Finite-size gap criteria for a 6-state chain with a matrix-product ground state

On an infinite chain with the states |0⟩, |1⟩, |2⟩, |3⟩, |4⟩, |5⟩, Ω has amplitudes ⋯A(s₁)A(s₂)⋯, where
A(0) = [[0,0,0], [0,0,0], [0,2,0]]
A(1) = [[0,1,0], [0,0,2], [0,0,0]]
A(2) = [[0,0,1], [0,0,0], [0,0,0]]
A(3) = [[0,0,0], [1,0,0], [0,2,0]]
A(4) = [[0,0,0], [0,0,0], [1,0,0]]
A(5) = [[1,0,0], [0,1,0], [0,0,1]]
In H = Σhᵢ, each h projects 2 adjacent sites on the kernel of their density matrix in Ω. Bound the bulk gap Δ.

All bounds are rounded outwards (lower ones down, upper ones up). The percentage width comes from the printed bounds, as does the percentage after “at least”, which is rounded down.

The entries of A(s₁)A(s₂) give the 2-site states that occur in Ω:
(1,1): |13⟩ + |24⟩ + |55⟩
(1,2): |15⟩ + 2|20⟩ + 2|23⟩ + |51⟩
(1,3): 2|11⟩ + |25⟩ + |52⟩
(2,1): 2|14⟩ + |35⟩ + |53⟩
(2,2): 4|10⟩ + 4|13⟩ + |31⟩ + |55⟩
(2,3): 2|15⟩ + |32⟩ + 2|51⟩
(3,1): 2|03⟩ + 2|33⟩ + |45⟩ + |54⟩
(3,2): 2|05⟩ + 2|35⟩ + |41⟩ + 2|50⟩ + 2|53⟩
(3,3): 4|01⟩ + 4|31⟩ + |42⟩ + |55⟩
They span 9 of 36 dimensions. Products of length 2 span all 3×3 matrices and 3 sites have exactly 9 zero-energy states. So on any longer stretch those differ only by their end indices, and Ω is the infinite chain's only one. The range of h is the orthogonal complement, spanned by these vectors:
|00⟩; |02⟩; |04⟩; |12⟩; |21⟩; |22⟩; |30⟩; |34⟩; |40⟩; |43⟩; |44⟩
|10⟩ − |13⟩ + |24⟩; |01⟩ − |24⟩ − |31⟩ − |42⟩ + |55⟩; |24⟩ + |31⟩ − 3|42⟩ − |55⟩; 2|01⟩ + |13⟩ + |24⟩ − 2|31⟩ + 2|42⟩ − 2|55⟩
|03⟩ − |33⟩; |45⟩ − |54⟩; |03⟩ − |45⟩ − |54⟩
|05⟩ − |50⟩; |35⟩ − |53⟩; |05⟩ + |14⟩ − |35⟩ + |50⟩ − |53⟩; |05⟩ − 2|41⟩
|25⟩ − |52⟩; |11⟩ − |25⟩ − |52⟩
|15⟩ − |51⟩; |20⟩ − |23⟩; |15⟩ − |20⟩ − 4|32⟩ + |51⟩

H² is H plus anticommutators, and only those of overlapping terms can be negative. Projectors obey {h₁,h₂} ≥ −c(h₁ + h₂), where c² is the largest eigenvalue x < 1 of h₁h₂. Its distinct blocks with such an x above 0:
On the 35 states connected to |001⟩ h₁ and h₂ have ranks 24 and 24; x = 0.6043
On the 21 states connected to |003⟩ h₁ and h₂ have ranks 17 and 17; x = 0.4106
On the 30 states connected to |005⟩ h₁ and h₂ have ranks 22 and 22; x = 0.5926
On the 27 states connected to |011⟩ h₁ and h₂ have ranks 18 and 18; x = 0.7886
On the 20 states connected to |012⟩ h₁ and h₂ have ranks 14 and 14; x = 0.8115
On the 32 states connected to |015⟩ h₁ and h₂ have ranks 21 and 21; x = 0.6528
On the 7 states connected to |034⟩ h₁ and h₂ have ranks 6 and 6; (100x − 1)(x − 1)⁵ = 0; x = 1/100
On the 12 states connected to |111⟩ h₁ and h₂ have ranks 9 and 9; (x − 1)⁶(197136x³ − 129880x² + 7769x − 16) = 0; x = 0.5926
On the 5 states connected to |112⟩ h₁ and h₂ have ranks 4 and 4; (36x − 1)(x − 1)³ = 0; x = 1/36
So c ≤ 0.901: H² ≥ (1 − 2c)H has coefficient −0.802 and fails.

Finite-size criteria. Let εₘ be the least nonzero level of m consecutive terms. Here ε₃ ≥ 0.0980, so for weights wⱼ the translates of (Σwⱼhⱼ)² sum to at least ε₃(Σwⱼ)²H/3, by Cauchy–Schwarz. That sum counts the products of terms n apart with weight qₙ = Σwⱼwⱼ₊ₙ. Compared with q₁H², it lacks only products of commuting terms, which are ≥ 0, and h² = h bounds its excess.
Knabe's flat weights: w = (1, 1, 1), q = (3, 2, 1), so 2H² + H ≥ (3²/3)·0.0980H, which is empty unless ε₃ > 1/3.
Gosset and Mozgunov's j(m + 1 − j): w = (3, 4, 3), q = (34, 24, 9), so 24H² + 10H ≥ (10²/3)·0.0980H, which is empty unless ε₃ > 3/10.

The transfer map E(X) = ΣA(s)XA(s)ᵀ is [[1,1,1], [1,1,4], [1,8,1]] on X₁₁,X₂₂,X₃₃, [[1,2], [2,1]] on X₁₂,X₂₃ (likewise transposed) and 1 on X₁₃ (likewise transposed). From (x + 1)²(x − 1)²(x − 3)²(x − 7)(x² + 4x − 3) = 0 its top eigenvalue is λ = 7, with left eigenvector L = diag(2, 7, 5) and right R = diag(2, 5, 7). The next in modulus is −4.65, so the correlation length is 2.44.

One site has density matrix [[50,0,0,50,0,0], [0,103,0,0,0,0], [0,0,7,0,0,0], [50,0,0,57,0,0], [0,0,0,0,5,0], [0,0,0,0,0,37]]/259. A single mode Σₓe^(ikx)(Oₓ − ⟨O⟩)Ω is orthogonal to Ω, so Δ is at most its energy f/S, where f and S are the Fourier sums over all x of ⟨O₀†HOₓ⟩ and of the connected Cₓ = ⟨O₀†Oₓ⟩. Cₓ and S come from unrounded values. The 9 best distinct bounds from the |s⟩⟨t|, with k the best multiple of π/2 or π/3 for each O:
O | ⟨O⟩ | C₀, C₁, C₂ | f | k | S | Δ ≤
|0⟩⟨0| | 50/259 | 0.156, −0.0373, 0.0258 | 0.189 − 0.0154 cos k | π | 0.383 | 0.534
|0⟩⟨3| | 50/259 | 0.183, −0.0373, 0.0258 | 0.2356 − 0.01272 cos k | π | 0.4101 | 0.606
|1⟩⟨1| | 103/259 | 0.240, −0.143, 0.0971 | 0.113 − 0.0490 cos k | π | 1.10 | 0.148
|1⟩⟨2| | 0 | 1/37, 0, 4/1813 | 0.0211 − (33/9583) cos k | 0 | 5/148 | 0.523
|1⟩⟨3| | 0 | 57/259, 10/259, 10/1813 | 0.17188 − 0.00098158 cos k | 0 | 241/777 | 0.551
|1⟩⟨5| | 0 | 1/7, 103/1813, 0.0158 | 0.07947 + 0.02154 cos k | 0 | 327/1036 | 0.321
|3⟩⟨0| | 50/259 | 0.156, −0.0373, 0.0258 | 0.1985 − 0.01603 cos k | π | 0.3830 | 0.561
|3⟩⟨3| | 57/259 | 0.172, −0.0374, 0.0222 | 0.2255 − 0.01516 cos k | π | 689/1813 | 0.634
|3⟩⟨5| | 0 | 1/7, 57/1813, 3/259 | 0.1537 + 0.002725 cos k | 0 | 64/259 | 0.634
Optimizing a plane wave of one tensor B that replaces the A's on 1, 2 sites (45, 270 parameters, 0.2 s) gives Δ ≤ 0.0666, 0.0621 at k = π.

The lower bounds from each length follow, but no length makes a finite-size criterion positive. A semidefinite program also finds a γ for which H² − γH splits into positive m-term pieces and positive distant products, so Δ ≥ γ.
m | largest matrix | εₘ ≥ | unknowns in the program | γ | seconds
2 | 35 | 0.0991 | 46 | fails (≈ −0.40) | 0.1
3 | 182 | 0.0980 | 2325 | 0.0293 | 9

So 0.0293 ≤ Δ ≤ 0.0621, a width of 53% of the upper bound. The level ε₃ exceeds Δ by at least 57%.